Two-electron density-matrix bounds for doublet LiSi, (5e, 8o)

The bond length is set to 2.58 Å. H is the Coulomb Hamiltonian of 5 electrons in the 8 natural orbitals of a ²B₁ CASSCF/cc-pVDZ solution, with 6 inner orbitals (4 a₁, 1 b₁, 1 b₂) kept full. This finite model is defined by its integrals in double precision, and its lower bounds say nothing about the continuum.

Orbitals (C2v labels; main atomic weights; outer means beyond the valence shells):
1 (a₁): σ; Si 3s 84%, Li 2s 11%
2 (a₁): σ; Si 3p 71%, Li 2s 16%
3 (b₁), 4 (b₂): Si 3pπ
5 (a₁): σ*; Li 2s 57%, Si 3p 24%, non-valence 14%
6 (b₂), 7 (b₁): outer Si dπ
8 (a₁): outer Si d

The determinant Φ with occupations |22100000⟩ and unpaired spins up lies at −296.2869 hartree. E is H's lowest doublet eigenvalue, in millihartree (mEh) from there, and −E will be called the correlation energy. How closely does each positivity condition bound E, and what does it forbid?

Energy bounds are rounded outwards (lower ones down, upper ones up). The gaps and percentages that follow come from the printed numbers, and are rounded down where marked ≥.

⟨H⟩ is linear in the one- and two-electron density matrices (the moments), so its minimum under conditions that every state obeys is a lower bound, here certified in interval arithmetic. The minimizing moments are called the optimum. With annihilators a, occupations n = a†a and their total N, ⟨B†B⟩ ≥ 0 for any linear combination B of monomials aa (D), a†a† (Q) or a†a (G). For aaa (T1) or a†aa (T2), the three-electron terms cancel in ⟨B†B + BB†⟩ ≥ 0. With S_z = S = 1/2, the sum rules are ⟨X(N↑ − 3)⟩ = ⟨X(N↓ − 2)⟩ = ⟨XS₊⟩ = 0 for X = 1 or a†a. They fix 3 ↑↑, 6 ↑↓ and 1 ↓↓ electron pairs, and 10, 30 and 15 hole pairs. The 876 distinct moments fill blocks of these sizes.
operators | A₁ | A₂ | B₁ | B₂
D, Q, ΔS_z = 0 | 24 | 8 | 16 | 16
D, Q, ΔS_z = ±1 | 8 | 4 | 8 | 8
G, ΔS_z = 0 | 48 | 16 | 32 | 32
G, ΔS_z = ±1 | 24 | 8 | 16 | 16
T1, ΔS_z = ±1/2 | 64 | 48 | 56 | 56
T1, ΔS_z = ±3/2 | 12 | 16 | 14 | 14
T2, ΔS_z = ±1/2 | 224 | 144 | 184 | 184
T2, ΔS_z = ±3/2 | 64 | 48 | 56 | 56

H couples Φ by V = 28 mEh to a function with occupations |20120000⟩ that lies Δ = 164 above it, so those two alone reach about Δ/2 − √(V² + Δ²/4) = −4.6. Full CI (252 ²B₁ functions) gives a state Ψ with the leading weights |22100000⟩ 0.914, |20120000⟩ 0.013, |20102000⟩ 0.013, |11110100⟩ 0.012, |02120000⟩ 0.010, |11200010⟩ 0.0048 and occupations 1.938, 1.900, 0.998, 0.065, 0.042, 0.021, 0.020, 0.016. Ψ proves E ≤ −62.724 and is numerically exact, so a lower bound's gap to that is its own slack. Among cheaper upper bounds, CISD (60 functions) gives −60.1, CISDT (154 functions) gives −61.07 and CISDTQ (233 functions) gives −62.716, with excitations counted by orbital occupations.

In the ladder, Pauli caps each spin orbital at one electron. An eigenvalue is the least value of a condition's mean square over B with coefficients of norm 1, and the last column has those below −10⁻⁵ of the next two conditions, at each optimum.
conditions | E ≥ | gap | gap over −E | seconds | eigenvalues
D | −784 | 721.276 | 1150% | 0.5 | Q −1.3, G −3.3
D+Pauli | −603 | 540.276 | 861% | 0.5 | Q −0.78, G −2.1
DQ | −252.0 | 189.276 | 302% | 0.5 | G −0.46, T1 −0.21
DG | −78.24 | 15.516 | 25% | 0.6 | Q −0.035, T1 −0.039
DQG | −75.42 | 12.696 | 20% | 0.5 | T1 −0.013, T2 −0.021
DQG+T1 | −72.85 | 10.126 | 16% | 1.0 | T2 −0.0097
DQG+T2 | −63.121 | 0.397 | 0.63% | 6.5 | –
DQG+T1+T2 | −63.121 | 0.397 | 0.63% | 7.0 | –

D alone lets orbital 1 [σ] hold 2.37 electrons, and Pauli closes 25% of the D gap.

The D+Pauli optimum violates Q, for example on orbitals 1, 2 [σ]. Take B₁ = a†₁↑a†₁↓ and B₂ = a†₂↑a†₂↓.
rounded mean of | Ψ | D+Pauli
B₁†B₁ = (1−n₁↑)(1−n₁↓) = 1 − n₁↑ − n₁↓ + n₁↑n₁↓ | 0.016 | 0.485
B₂†B₂ = (1−n₂↑)(1−n₂↓) = 1 − n₂↑ − n₂↓ + n₂↑n₂↓ | 0.034 | 0.335
B₁†B₂ = a₁↓a₁↑a†₂↑a†₂↓ = a†₂↑a†₂↓a₁↓a₁↑ | 0.018 | −1.120
In the last column the cross term's size exceeds the Cauchy–Schwarz limit √(0.485×0.335) = 0.403. For B = B₁ + B₂, ⟨B†B⟩ = 0.485 + 0.335 − 2×1.120 = −1.420, against 0.086 in Ψ. In all, Q closes 65% of the D+Pauli gap. Imposing this 2×2 block alone gives E ≥ −557, or 13% of the gain from Q. All of Q on these 2 orbitals gives E ≥ −519, or 24% of that gain.

The DQ optimum violates G, for example on orbitals 1, 2 [σ]. For B = a†₁↑a₂↑, B†B = (1−n₁↑)n₂↑ = n₂↑ − n₁↑n₂↑ has the mean 0.025 in Ψ, but −0.132 in that optimum. In all, G closes 93% of the DQ gap. Imposing this inequality alone gives E ≥ −249.8, or 1.2% of the gain from G. All of G on these 2 orbitals gives E ≥ −247.6, or 2.5% of that gain.

The DG optimum violates Q, for example on orbitals 1, 2 [σ] and 4 [Si 3pπ]. Take B₁ = a†₂↓a†₄↑ and B₂ = a†₁↓a†₄↑.
rounded mean of | Ψ | DG
B₁†B₁ = (1−n₂↓)(1−n₄↑) = 1 − n₂↓ − n₄↑ + n₂↓n₄↑ | 0.030 | 0.079
B₂†B₂ = (1−n₁↓)(1−n₄↑) = 1 − n₁↓ − n₄↑ + n₁↓n₄↑ | 0.021 | 0.000
B₁†B₂ = −(1 − n₄↑)a†₁↓a₂↓ | 0.003 | 0.016
In the last column B₂ has a mean square of about zero, which by Cauchy–Schwarz leaves no room for such a cross term. For B = B₁ − 4B₂, ⟨B†B⟩ = 0.079 + 16×0.000 − 8×0.016 = −0.049, against 0.342 in Ψ. In all, Q closes 18% of the DG gap. Imposing this 2×2 block alone gains next to nothing. All of Q on these 3 orbitals gives E ≥ −78.19, or 1.8% of the gain from Q.

The DQG optimum violates T1, for example on orbitals 1 [σ], 4 [Si 3pπ] and 6 [outer Si dπ]. For B = a₆↑a₄↑a₁↓ (braces are anticommutators), {B†, B} = n₁↓n₄↑n₆↑ + (1−n₁↓)(1−n₄↑)(1−n₆↑) = 1 − n₁↓ − n₄↑ − n₆↑ + n₁↓n₄↑ + n₁↓n₆↑ + n₄↑n₆↑ has the mean 0.015 in Ψ, but −0.004 in that optimum. In all, T1 closes 20% of the DQG gap. Imposing this inequality alone gives E ≥ −75.39, or 1.2% of the gain from T1. All of T1 on these 3 orbitals gives E ≥ −75.36, or 2.3% of that gain.

The DQG optimum violates T2, for example on orbitals 1, 2 [σ]. For B = a†₁↓a₂↑a₁↑, {B†, B} = n₁↑(1−n₁↓)n₂↑ + (1−n₁↑)n₁↓(1−n₂↑) = n₁↓ − n₁↑n₁↓ + n₁↑n₂↑ − n₁↓n₂↑ has the mean 0.007 in Ψ, but −0.009 in that optimum. In all, T2 closes 97% of the DQG gap. Imposing this inequality alone gives E ≥ −75.30, or 1.0% of the gain from T2. All of T2 on these 2 orbitals gives E ≥ −75.29, or 1.1% of that gain.

The DQG+T1 optimum violates T2, for example on orbitals 4 [Si 3pπ] and 6 [outer Si dπ]. For B = a†₆↓a₆↑a₄↑, {B†, B} = n₄↑n₆↑(1−n₆↓) + (1−n₄↑)(1−n₆↑)n₆↓ = n₆↓ + n₄↑n₆↑ − n₄↑n₆↓ − n₆↑n₆↓ has the mean 0.001 in Ψ, but −0.002 in that optimum. In all, T2 closes 96% of the DQG+T1 gap. Imposing this inequality alone gives E ≥ −72.82, or 0.3% of the gain from T2. All of T2 on these 2 orbitals gives E ≥ −72.75, or 1.0% of that gain.

The optima's moments, here and above, are uncertified. In this selection, n with no arrow counts both spins, and S is an orbital's spin.
rounded mean of | Ψ | DQG+T1+T2 | DQG+T1 | DQG | DQ
n₁ | 1.938 | 1.937 | 1.921 | 1.917 | 1.749
n₂ | 1.900 | 1.897 | 1.848 | 1.831 | 1.425
n₃ | 0.998 | 0.998 | 0.986 | 0.997 | 0.877
n₄ | 0.065 | 0.068 | 0.123 | 0.127 | 0.416
n₅ | 0.042 | 0.043 | 0.051 | 0.051 | 0.142
n₆ | 0.021 | 0.021 | 0.026 | 0.028 | 0.159
n₇ | 0.020 | 0.020 | 0.026 | 0.028 | 0.135
n₈ | 0.016 | 0.016 | 0.020 | 0.021 | 0.097
a†₅↑a†₅↓a₂↓a₂↑ | −0.112 | −0.112 | −0.119 | −0.119 | −0.165
a†₄↑a†₄↓a₂↓a₂↑ | −0.111 | −0.112 | −0.068 | −0.066 | 0.101
a†₄↑a†₄↓a₁↓a₁↑ | −0.102 | −0.104 | −0.120 | −0.129 | −0.217
S₁·S₂ | −0.014 | −0.014 | −0.015 | −0.011 | 0.058
S₄·S₆ | −0.008 | −0.008 | −0.012 | −0.013 | 0.031

So −63.121 ≤ E ≤ −62.724. CISD provably holds at least 60.1/75.42 ≥ 79.6% of the correlation energy by DQG, and 60.1/63.121 ≥ 95.2% by DQG+T1+T2.